Bound states of a network with four attractive vertices and one lead

The wires are AB, BC, BG, CD, CH, DE, DF, DG, EH of length 1. A half-infinite lead starts at G. A continuous ψ has the energy ∫ψ′² + Σαψ(vertex)², with α = −1 at B, D, E and H; α = 0 at A, F and G; α = 2 at C. Count the levels λ = −κ² below the continuum, and bound them.

Bounds on λ and κ are rounded outwards (lower ones down, upper ones up), and for the supersolution κ coth κℓ is rounded down and κ/sinh κℓ up. Percentages and factors come from the printed bounds, and are rounded up.

For given vertex values, named after the vertices, the least energy is approached with ψ linear on the wires and nearly constant on the leads:

A² + 2B² + 5C² + 3D² + E² + F² + 2G² + H² − 2AB − 2BC − 2BG − 2CD − 2CH − 2DE − 2DF − 2DG − 2EH
= (A − B)² + (F − D)² + (B − C − G)² + (E − D − H)² + (G − C − D)² + 3(C − 2D/3 − H/3)² − (4/3)(D + 5H/4)² + (7/4)H².

With one negative square, there is exactly one negative level.

Cutting every wire at its midpoint lowers all levels, and forcing ψ = 0 at a vertex's neighbours raises the lowest. Either way, each attractive vertex is left at the centre of a star, whose κ solves one equation.

vertex | cut star | pinned star
B | κ[3 tanh(κ/2)] = 1, κ ≤ 0.84 | unbound: Σ1/ℓ = 3 ≥ 1
D | κ[4 tanh(κ/2)] = 1, κ ≤ 0.723 | unbound: Σ1/ℓ = 4 ≥ 1
E, H | κ[2 tanh(κ/2)] = 1, κ ≤ 1.044 | unbound: Σ1/ℓ = 2 ≥ 1

So λ₁ ≥ −1.09. No pinned star binds, though the network does.

For given vertex values, the least energy plus κ²∫ψ² is a quadratic form. Its matrix Q has the diagonal α + κ×(leads) + Σκ coth κℓ and the off-diagonals −κ/sinh κℓ. At κ = 0.7, (κ coth κℓ, κ/sinh κℓ) is (1.158, 0.923) for ℓ = 1. Rounded down and applied to (12, 15, 15, 25, 50, 20, 13, 46), Q gives

A: 1.158×12 − 0.923×15 = 0.051
B: 2.474×15 − 0.923×(12 + 15 + 13) = 0.19
C: 5.474×15 − 0.923×(15 + 25 + 46) = 2.732
D: 3.632×25 − 0.923×(15 + 50 + 20 + 13) = 0.346
E: 1.316×50 − 0.923×(25 + 46) = 0.267
F: 1.158×20 − 0.923×25 = 0.085
G: 3.016×13 − 0.923×(15 + 25) = 2.288
H: 1.316×46 − 0.923×(15 + 50) = 0.541

Such a positive vector with no negative row (a supersolution) makes Q positive semidefinite, so λ₁ ≥ −0.49. In general Q has one negative pivot for each level below −κ². Take the pivots from A to H.

At κ = 0.686 they are 1.15, 1.71, 4.96, 3.44, 1.05, 0.844, 1.93, 0.0018, and at 0.685 the negative one is H's −0.0022, so −0.4706 ≤ λ₁ ≤ −0.4692.

Against that upper bound, κ² of the deepest cut star overstates the binding energy by at most a factor of 2.4, and the supersolution, with κ set just above the numerical ground state's, overstates it by at most 4.5%.

With R the inverse of the zero-energy form's matrix, changing one α by −1/Rᵥᵥ makes that form singular, and a level passes through zero.

vertex | α | Rᵥᵥ | the count becomes
A | 0 | 22/7 | 2 for α < −7/22 ≈ −0.318
B | −1 | 15/7 | 2 for α < −22/15 ≈ −1.47
C | 2 | 1/7 | 2 for α < −5
D | −1 | 1/7 | 2 for α < −8
E | −1 | 2/7 | 2 for α < −9/2
F | 0 | 8/7 | 2 for α < −7/8 ≈ −0.875
G | 0 | 1 | 2 for α < −1
H | −1 | 4/7 | 2 for α < −11/4